Raising a lower bound with cutting planes, one fixed square at a time: 4 electrons in 3 orbitals of silicon tetrafluoride with its F1–Si, Si–F3, Si–F4 and Si–F5 bonds stretched to 3.05 Å

Silicon tetrafluoride (F₄Si, SMILES F[Si](F)(F)F, with its heavy atoms numbered from the left), with its F1–Si, Si–F3, Si–F4 and Si–F5 bonds stretched from 1.57 to 3.05 Å. We keep 4 electrons in 3 localized RHF/6-31G orbitals, and freeze the other 46. Filled in the mean field: 1 = σ(F1–Si–F4), 2 = σ(F3–Si–F4). Empty: 3 = p(F1) − p(F3) + p(F4) − p(F5).

Let a_p and b_p remove an up and a down electron from orbital p, and E_pq = a_p†a_q + b_p†b_q. Then H = Σ h_pq E_pq + ½ Σ (pq|rs) (E_pq E_rs − δ_qr E_ps) is defined by these rounded integrals, with h_pq = h_qp and (pq|rs) = (qp|rs) = (rs|pq). Any others are set to zero. That can drop small repulsion integrals, apart from their mean field, which we add to h. With that and the rounding, this H is only a model of the active space. Energies are in millihartree.
h11 = −1209, h22 = −1209, h33 = −1114, h12 = 43, h13 = 69, h23 = 69
(11|11) = 441, (11|22) = 181, (11|33) = 282, (22|22) = 441, (22|33) = 282, (33|33) = 302
(12|12) = 57, (13|13) = 159, (23|23) = 159
(11|12) = −22, (11|13) = −136, (11|23) = 66, (22|12) = −22, (22|13) = 66, (22|23) = −136
(12|13) = 66, (12|23) = 66

E₀ is the lowest energy of this finite-basis H for 4 electrons with total spin 0. ⟨H⟩ is linear in the moments γ_pq = ⟨E_pq⟩ and Γ(pq|rs) = ⟨E_pq E_rs⟩ − δ_qr γ_ps, the spin-free one- and two-electron reduced density matrices (RDMs). As H is real, we can take the state to be real, with γ_pq = γ_qp and Γ(pq|rs) = Γ(rs|pq) = Γ(qp|sr). Minimizing ⟨H⟩ over all values of the moments that meet a chosen set of necessary conditions is a semidefinite program, and gives a lower bound (the variational 2-RDM method, or bootstrap).

Our operators are the excitations E_pq, the triplet excitations M_pq = √6 b_p†a_q, the singlet pairs S_pq = b_q a_p + b_p a_q, the triplet pairs T_pq = √6 a_q a_p, the hole pairs S† and T†, and c_p = √2 a_p and c†. The square roots only clear fractions. Averaging a state over all directions of its spin leaves γ and Γ unchanged, so we always do so, for trial states too. Then γ and Γ determine the averages of our operators' products. Normal ordering gives
⟨E_pq†E_rs⟩ = δ_pr γ_qs + Γ(qp|rs)
⟨M_pq†M_rs⟩ = 3δ_pr γ_qs − Γ(qp|rs) − 2Γ(qs|rp)
⟨S_pq†S_rs⟩ = Γ(pr|qs) + Γ(ps|qr)
For holes, add 2δ_pq w_rs + 2δ_rs w_pq − δ_ps w_rq − δ_rq w_ps to each Γ(pq|rs), where w = δ − γ.

The N-representability conditions that we impose are:
- Sum rules, two for the number of electrons and one for the total spin: R = Σ γ_pp − 4, R_pq = Σ_r Γ(pq|rr) − 3γ_pq and V_pq = Σ_r Γ(pr|rq) are zero.
- Box bounds: 0 ≤ γ_pp ≤ 2, 0 ≤ Γ(pp|qq) ≤ 4, and any other γ is within ±1 and Γ within ±2.
- ⟨A†A⟩ ≥ 0 for each single operator A above.
- The square O†O has ⟨O†O⟩ ≥ 0 for every real combination O of the operators in a chosen basis, so that their moment matrix ⟨A†B⟩ is positive semidefinite. It has a block for each type of operator, and the constant 1 counts as type E. Complete blocks give the P (S, T), Q (S†, T†) and G (E, M) conditions. With only two holes, Q alone would already be exact.

This H is small enough to diagonalize, so we do that first. To make a trial state, we take the main kets of the exact lowest state, and optimize and round their amplitudes. This trial state, which we don't normalize, gives an upper bound. In its kets, pq creates the singlet pair a_p†b_q† + a_q†b_p†, and pp creates a_p†b_p†.
ψ = 10|11 22⟩ − 4|11 33⟩ − 4|22 33⟩ + |11 23⟩ + |13 22⟩
Its energy is U ≈ −3469.647, and its correlation energy, counted from its first ket, is 126. The orbitals hold 1.75, 1.75 and 0.50 electrons. By the gap we mean U minus the lower bound, and by a gain or loss a rise or fall of the lower bound. We also solve with complete blocks beforehand, and use that bound and E₀ to judge our progress and decide when to stop.

We start with an empty basis. The bound is then −6854.

Instead of enlarging the basis, we now add cutting planes: single conditions ⟨O†O⟩ ≥ 0, in which O has up to 4 terms with fixed coefficients. The problem is then a linear program. The most violated cut on a few operators is the lowest eigenvector of their moment matrix at the minimizer. We also try 1 − θ times that matrix plus θ times the trial state's, which favours an O that nearly annihilates ψ. The eigenvectors are scaled and rounded to integers.

If the square averages to −v at the minimizer and to s in ψ, then moving the minimizer a fraction v/(v + s) of the way to ψ satisfies the cut. So its gain has the ceiling gap × v/(v + s). At each step we search all the operators, in the basis or not, for small sets that give a violated cut, and shortlist up to ten by cheap estimates that use ψ. We make their cuts for θ = 0, 0.5, 0.8 and 0.95, and discard any that the minimizer satisfies. We try the rest by solving again, and keep the best. Those that we show or work through are picked afterwards: the winner, and a random sample that favours cuts from the same set. Choices are made before rounding, and ties or very near ties are broken arbitrarily. Gains, losses and computed bounds follow from the rounded gaps, so a very small gain or loss shows as zero. Moments, matrix entries, weights and other diagnostics are each rounded from unrounded values, so they can disagree in the last digits, or show as zero when small. Numbers are computed in floating point unless they are called proved. Proved bounds are rounded outwards, and the windows between them come from the printed numbers, as do percentages. By the minimizer we mean the optimal moments, taken near their analytic centre if they aren't unique.

Step 1. The gap is 3384. We try 9 cuts, and show 4.
The minimizer has Γ(11|13) = 2 (0.15 in ψ; coefficient −272 in ⟨H⟩, counting every term with this moment) and Γ(22|23) = 2 (0.15 in ψ; coefficient −272 in ⟨H⟩). For A = M11, B = M13, C = M22 and D = M23,
⟨A†A⟩ = 3γ11 − 3Γ(11|11) = 0
⟨A†B⟩ = 3γ13 − 3Γ(11|13) = −6, ⟨B†B⟩ = 3γ33 − 2Γ(11|33) − Γ(13|31) = 0
⟨A†C⟩ = −Γ(11|22) − 2Γ(12|21) = 0, ⟨B†C⟩ = −2Γ(12|23) − Γ(13|22) = 6, ⟨C†C⟩ = 3γ22 − 3Γ(22|22) = 0
⟨A†D⟩ = −Γ(11|23) − 2Γ(12|31) = 6, ⟨B†D⟩ = −2Γ(12|33) − Γ(13|32) = 6, ⟨C†D⟩ = 3γ23 − 3Γ(22|23) = −6, ⟨D†D⟩ = 3γ33 − 2Γ(22|33) − Γ(23|32) = 0
In ψ, these entries are 0.04; −0.18, 0.71; 0, 0, 0.04; 0, 0, −0.18, 0.71.
θ | O | ⟨O†O⟩ | in ψ | ceiling | gain
0 | A + B − C − D | −60 | 0.8 | 3339 | 1013
0.95 | S12† + S13† | −8.0 | 0.03 | 3371 | 309
0 | S12† + S13† + S23† | −24 | 0.1 | 3370 | 417
0.5 | S12† + S23† | −8.0 | 0.03 | 3371 | 309
We keep the square of M11 + M13 − M22 − M23.

The dual solution is a certificate: it writes ⟨H⟩ as the bound plus nonnegative terms, such as weighted squares. A term's slack is its value in ψ, so the slacks add up to the gap and show where the bound, or ψ, falls short. In a tight certificate, an operator's square can therefore have a large weight only if the operator nearly annihilates ψ. A certificate's split into squares isn't unique, so squares that we quote in different places can come from different splits.

Step 2. The gap is 2371. We try 11 cuts, and show 7.
Terms with most slack, taking at most one from each block: 149(2 − Γ(12|33)) has 301; 132(2 + Γ(12|13)) has 272.
The minimizer has Γ(12|13) = −2 (0.06 in ψ; coefficient 132 in ⟨H⟩) and Γ(11|11) = 0 (1.74 in ψ). For A = S11† and B = S23†,
⟨A†A⟩ = 4 − 4γ11 + 2Γ(11|11) = 0
⟨A†B⟩ = 2Γ(12|13) = −4, ⟨B†B⟩ = 2 − γ22 − γ33 + Γ(22|33) + Γ(23|32) = 0
In ψ, these entries are 0.47; 0.118, 0.03.
θ | O | ⟨O†O⟩ | in ψ | ceiling | gain
0 | A + B | −8.0 | 0.74 | 2170 | 264
0.95 | 3B + A | −24 | 1.4 | 2240 | 264
0.8 | M12 + M33 | −12 | 0.8 | 2223 | 221
0 | M21 − M32 + M33 | −35 | 4.7 | 2090 | 196
0.95 | 2 M33 + M21 | −24 | 0.9 | 2285 | 221
0.8 | S13 − S23 | −6.0 | 0.53 | 2179 | 221
0.95 | S13† − S23† | −8.0 | 0 | 2371 | 221
We keep the square of S11† + S23†.

Step 3. The gap is 2107. We try 14 cuts, and show 5.
The minimizer has Γ(12|12) = −2 (0.24 in ψ; coefficient 57 in ⟨H⟩) and γ33 = 2 (0.50 in ψ). For A = S11†, B = S22† and C = S33†,
⟨A†A⟩ = 4 − 4γ11 + 2Γ(11|11) = 0
⟨A†B⟩ = 2Γ(12|12) = −4, ⟨B†B⟩ = 4 − 4γ22 + 2Γ(22|22) = 0
⟨A†C⟩ = 2Γ(13|13) = −4, ⟨B†C⟩ = 2Γ(23|23) = −4, ⟨C†C⟩ = 4 − 4γ33 + 2Γ(33|33) = 0
In ψ, these entries are 0.47; 0.47, 0.47; −1.176, −1.176, 2.94.
θ | O | ⟨O†O⟩ | in ψ | ceiling | gain
0 | A + B + C | −24 | 0.1 | 2098 | 546
0.95 | 4A + 4B + 3C | −320 | 0.1 | 2106 | 440
0 | M12 + M33 | −12 | 0.8 | 1975 | 221
0.8 | 2 S33 + S11 + S22 | −24 | 2.2 | 1930 | 387
0.95 | S13† − S23† | −8.0 | 0 | 2107 | 221
We keep the square of S11† + S22† + S33†.

Step 4. The gap is 1561. We try 11 cuts, and show 5.
Terms with most slack: 149(2 − Γ(12|33)) has 301; 132(2 + Γ(12|32)) has 272.
The minimizer has Γ(13|32) = 2 (0.03 in ψ; coefficient 0 in ⟨H⟩) and Γ(12|12) = 2 (0.24 in ψ; coefficient 57 in ⟨H⟩). For A = M12, B = M21 and C = M33,
⟨A†A⟩ = 3γ22 − 2Γ(11|22) − Γ(12|21) = 0
⟨A†B⟩ = −3Γ(12|12) = −6, ⟨B†B⟩ = 3γ11 − 2Γ(11|22) − Γ(12|21) = 0
⟨A†C⟩ = −Γ(12|33) − 2Γ(13|32) = −6, ⟨B†C⟩ = −Γ(12|33) − 2Γ(13|32) = −6, ⟨C†C⟩ = 3γ33 − 3Γ(33|33) = 0
In ψ, these entries are 0.75; −0.706, 0.75; −0.044, −0.044, 0.088.
θ | O | ⟨O†O⟩ | in ψ | ceiling | gain
0 | A + B + C | −36 | 0 | 1561 | 425
0.5 | M12 + M33 | −12 | 0.8 | 1463 | 221
0.8 | M21 + M33 | −12 | 0.8 | 1463 | 221
0 | S11 − S13 − S22 + S23 | −38 | 5.8 | 1354 | 661
0 | S13† − S23† | −8.0 | 0 | 1561 | 221
We keep the square of S11 − S13 − S22 + S23.

Step 5. The gap is 900. We try 12 cuts, and show 5.
The minimizer has Γ(13|22) = −2 (0.18 in ψ; coefficient 132 in ⟨H⟩) and γ22 = 1 (1.75 in ψ). For A = M12 and B = M32,
⟨A†A⟩ = 3γ22 − 2Γ(11|22) − Γ(12|21) = 0
⟨A†B⟩ = −Γ(12|23) − 2Γ(13|22) = 6, ⟨B†B⟩ = 3γ22 − 2Γ(22|33) − Γ(23|32) = 0
In ψ, these entries are 0.75; −0.26, 4.46.
θ | O | ⟨O†O⟩ | in ψ | ceiling | gain
0 | A − B | −12 | 5.7 | 610 | 202
0.8 | 3A − B | −36 | 13 | 661 | 169
0.8 | E12 + E21 + E32 − E33 | −16 | 3.4 | 742 | 94
0.5 | M11 + M21 − M23 − M32 | −51 | 10 | 752 | 98
0 | M21 − M31 | −12 | 5.7 | 610 | 202
We keep the square of M12 − M32.

Step 6. The gap is 698. We try 11 cuts, and show 4.
The minimizer has Γ(11|23) = −2 (0.18 in ψ; coefficient 132 in ⟨H⟩) and Γ(12|31) = −2 (−0.09 in ψ; coefficient 132 in ⟨H⟩). For A = S12† and B = S13†,
⟨A†A⟩ = 2 − γ11 − γ22 + Γ(11|22) + Γ(12|21) = 1.27
⟨A†B⟩ = −γ23 + Γ(11|23) + Γ(12|31) = −4, ⟨B†B⟩ = 2 − γ11 − γ33 + Γ(11|33) + Γ(13|31) = 0
In ψ, these entries are 0; 0, 0.03.
θ | O | ⟨O†O⟩ | in ψ | ceiling | gain
0 | A + B | −6.7 | 0.03 | 695 | 81
0.5 | 2 M11 − M32 | −14 | 4.6 | 525 | 55
0 | M12 − M21 | −12 | 2.9 | 562 | 20
0.5 | 2 M21 − M31 | −22 | 8.5 | 503 | 168
We keep the square of 2 M21 − M31.

Step 7. The gap is 530. We try 12 cuts, and show 6.
Terms with most slack: the square of S11 − S13 − S22 + S23 with weight 26 has 149; the square of M12 − M32 with weight 16 has 92.
The minimizer has Γ(12|32) = −2 (0.06 in ψ; coefficient 132 in ⟨H⟩). For A = S13† and B = S22†,
⟨A†A⟩ = 2 − γ11 − γ33 + Γ(11|33) + Γ(13|31) = 0
⟨A†B⟩ = 2Γ(12|32) = −4, ⟨B†B⟩ = 4 − 4γ22 + 2Γ(22|22) = 0
In ψ, these entries are 0.03; 0.118, 0.47.
θ | O | ⟨O†O⟩ | in ψ | ceiling | gain
0 | A + B | −8.0 | 0.74 | 485 | 60
0.95 | 3A + B | −24 | 1.4 | 501 | 60
0.95 | E12 + E23 | −3.0 | 0.63 | 438 | 37
0.95 | 2 M33 − M13 − M23 | −52 | 0.4 | 526 | 10
0 | 3 M21 − 2 M32 | −56 | 27 | 358 | 43
0.5 | 2 S13 + S22 | −12 | 5.1 | 372 | 45
We keep the square of S13† + S22†.

Step 8. The gap is 470. We try 13 cuts, and show 5.
The minimizer has Γ(13|22) = −1.67 (0.18 in ψ; coefficient 132 in ⟨H⟩). For A = M12 and B = M32,
⟨A†A⟩ = 3γ22 − 2Γ(11|22) − Γ(12|21) = 0
⟨A†B⟩ = −Γ(12|23) − 2Γ(13|22) = 2, ⟨B†B⟩ = 3γ22 − 2Γ(22|33) − Γ(23|32) = 4
In ψ, these entries are 0.75; −0.26, 4.46.
θ | O | ⟨O†O⟩ | in ψ | ceiling | gain
0 | 2A − B | −4.0 | 8.5 | 150 | 21
0.5 | 4A − B | −12 | 19 | 182 | 14
0.5 | 3 E12 − 2 E33 | −13 | 6.3 | 317 | 4
0.5 | T13 − T23 | −4.0 | 1.6 | 336 | 19
0.8 | c1† + c2† | −1.3 | 0.53 | 334 | 19
We keep the square of 2 M12 − M32.

Step 9. The gap is 449. We try 15 cuts, and show 7.
The minimizer has Γ(12|12) = −2 (0.24 in ψ; coefficient 57 in ⟨H⟩) and Γ(11|13) = 1.27 (0.15 in ψ; coefficient −272 in ⟨H⟩). For A = S11†, B = S13† and C = S22†,
⟨A†A⟩ = 4 − 4γ11 + 2Γ(11|11) = 0
⟨A†B⟩ = −2γ13 + 2Γ(11|13) = 3.45, ⟨B†B⟩ = 2 − γ11 − γ33 + Γ(11|33) + Γ(13|31) = 0
⟨A†C⟩ = 2Γ(12|12) = −4, ⟨B†C⟩ = 2Γ(12|32) = 0, ⟨C†C⟩ = 4 − 4γ22 + 2Γ(22|22) = 0
In ψ, these entries are 0.47; 0.12, 0.03; 0.47, 0.12, 0.47.
θ | O | ⟨O†O⟩ | in ψ | ceiling | gain
0 | A − B + C | −15 | 1.4 | 411 | 19
0.8 | 2A − 2B + C | −44 | 2.9 | 421 | 15
0.95 | 2B − A | −14 | 0.1 | 446 | 8
0.8 | 2 E12 + 2 E21 − E33 | −19 | 5.0 | 355 | 12
0.5 | M12 − M21 | −12 | 2.9 | 362 | 14
0.95 | 2 S23† − S22† | −14 | 0.1 | 446 | 8
0 | T13 − T23 | −2.2 | 1.6 | 260 | 6
We keep the square of S11† − S13† + S22†.

Step 10. The gap is 430. We try 10 cuts, and show 5.
The minimizer has Γ(22|23) = 2 (0.15 in ψ; coefficient −272 in ⟨H⟩). For A = S22† and B = S23†,
⟨A†A⟩ = 4 − 4γ22 + 2Γ(22|22) = 0
⟨A†B⟩ = −2γ23 + 2Γ(22|23) = 4.37, ⟨B†B⟩ = 2 − γ22 − γ33 + Γ(22|33) + Γ(23|32) = 0
In ψ, these entries are 0.47; 0.12, 0.03.
θ | O | ⟨O†O⟩ | in ψ | ceiling | gain
0 | A − B | −8.7 | 0.26 | 418 | 12
0.95 | 2B − A | −17 | 0.1 | 427 | 13
0.8 | 2 M22 + 2 M23 + M13 | −65 | 2.3 | 415 | 10
0.5 | M22 + M23 | −12 | 0.4 | 416 | 10
0.95 | M22 + M23 − M33 | −24 | 0.2 | 426 | 8
We keep the square of 2 S23† − S22†. To see why S23† and S22† go together, note that S23†|11 23⟩ = −S22†|11 33⟩. These kets have amplitudes 1 and −4 in ψ, so they cancel in S23† − 0.25 S22†. Its square averages to 0 in ψ, against 0.029 for S23† alone.

Step 11. The gap is 417. We try 10 cuts, and show 4.
The minimizer has Γ(12|33) = 2 (−0.01 in ψ; coefficient 0 in ⟨H⟩). For A = E12 and B = E33,
⟨A†A⟩ = γ22 + Γ(12|21) = 0
⟨A†B⟩ = Γ(12|33) = 2, ⟨B†B⟩ = γ33 + Γ(33|33) = 0
In ψ, these entries are 0.25; −0.015, 0.97.
θ | O | ⟨O†O⟩ | in ψ | ceiling | gain
0 | A − B | −4.0 | 1.3 | 315 | 1
0.8 | 2A − B | −8.0 | 2.0 | 334 | 2
0.8 | M13 − M33 | −10 | 0.4 | 401 | 0
0.8 | T13 − T23 | −6.0 | 1.6 | 329 | 1
We keep the square of 2 E12 − E33.

Steps 12 to 17, showing only what we keep:
step | gap | θ | O | ⟨O†O⟩ | in ψ | ceiling | gain
12 | 415 | 0 | S12† + S13† + S23† | −10 | 0.1 | 411 | 4
13 | 411 | 0.95 | 2 S13† − S11† | −13 | 0.1 | 408 | 63
14 | 348 | 0.95 | 3 M33 + 2 M12 + 2 M21 | −90 | 0.1 | 348 | 118
15 | 230.2 | 0 | M12 + M21 − M31 | −15 | 5.4 | 169 | 35.5
16 | 194.7 | 0.95 | M13 + M23 | −3.0 | 1.4 | 133 | 10.7
17 | 184.0 | 0 | 2 S11† − 2 S13† + 2 S23† − S22† | −17 | 0.5 | 179 | 95.1

With 17 cuts, the bound is −3558.5 and the gap is 88.9. We stop here to keep the program small. These are the cuts' weights in the final certificate, and what each is now worth:
step | gain when added | weight now | loss if removed now
1 | 1013 | 8.4 | 95.8
2 | 264 | 0 | 0.0
3 | 546 | 40 | 736
4 | 661 | 2.2 | 13.0
5 | 202 | 0.64 | 0.0
6 | 168 | 0 | 0.0
7 | 60 | 16 | 122.3
8 | 21 | 0.26 | 0.0
9 | 19 | 0 | 0.0
10 | 13 | 19 | 302
11 | 2 | 0 | 0.0
12 | 4 | 52 | 326
13 | 63 | 12 | 154.0
14 | 118 | 1.2 | 122.1
15 | 35.5 | 1.2 | 8.0
16 | 10.7 | 0.63 | 1.0
17 | 95.1 | 7.3 | 95.1
Putting the cuts' terms into the basis instead (21 more operators), so that the solver can choose the coefficients, leaves a gap of 1.161.

For comparison, we can always take the most violated cut that we find, with θ = 0. To offset the factors √6, we divide the violations in blocks M, T and T† by 3 before comparing them. That gives these cuts and gaps: S12† + S13† + S23† → 2967; S11† − S13† + S23† → 2014; S11† + S22† − S23† → 1500; S13† + S22† + S33† → 1240; S11† − S22† + S23† → 794; S12† − S13† + S23† + S33† → 726; S12† + S13† − S33† → 599; 2 S22† − S13† + S33† → 567; S11 + S12 + S13 + S33 → 567; S11† − S12† − S22† − S23† → 536. After as many cuts, the search above had 417.

Completing every block, which gives all of P, Q and G, would leave a gap of 1.161. Adding the T1 and T2 conditions as well, ⟨O†O + OO†⟩ ≥ 0 for every cubic O, would leave 1.161.

For a proof in whole numbers, we take the conditions that we chose, and leave out operators or split blocks wherever that loses little. We then search for whole numbers near their sum-of-squares certificate for 4⟨H⟩, by lattice reduction and simulated annealing, having found nothing good enough for 2⟨H⟩.

Single squares, with |O|² = O†O: 32|M11 + M13 − M22 − M23|² + 2|2 M12 − M32|² + 5|3 M33 + 2 M12 + 2 M21|² + 4|M12 + M21 − M31|² + 6|S11 − S13 − S22 + S23|² + 28|S33†|² + 42|S22†|² + 211|S12† + S13† + S23†|² + 159|S11† + S22† + S33†|² + 66|S13† + S22†|² + 49|2 S13† − S11†|² + 79|2 S23† − S22†|² + 30|2 S11† − 2 S13† + 2 S23† − S22†|²
Sum rules: −1919 R + 310 R11 − 178 R12 + 30 R13 + 251 R22 + 30 R23 + 292 R33 + 2 V12 − 30 V13 − 56 V22 − 30 V23 + 73 V33
Subtract the averages of all these from 4⟨H⟩. For example, these coefficients of 4⟨H⟩ split as follows:
Γ(11|13): −1088 = −1088 (single squares)
Γ(12|21): 228 = 283 (single squares) − 56 (sum rules) + 1 (remainder)
Γ(13|13): 636 = 636 (single squares)
Γ(13|31): 636 = 563 (single squares) + 73 (sum rules)
Γ(22|23): −1088 = −1088 (single squares)
Γ(23|23): 636 = 636 (single squares)
Γ(23|32): 636 = 619 (single squares) + 17 (sum rules)
The remainder is −14142 − 51γ11 − 8γ12 − 4Γ(11|23) − Γ(11|33) + Γ(12|21) − 4Γ(13|22) + 4Γ(13|32) + 19Γ(22|22), which by the box bounds is at least −14282.
So E₀ ≥ −14282/4. The computed bound was −3558.5, so this shorter proof gives up 12.0.

With the trial state, we have proved −3570.5 ≤ E₀ ≤ −3469.6, a window of 100.9, or 80% of ψ's correlation energy. Our earlier diagonalization gave E₀ ≈ −3470.8, so the lower bound is off by 99.7 and the upper by 1.2.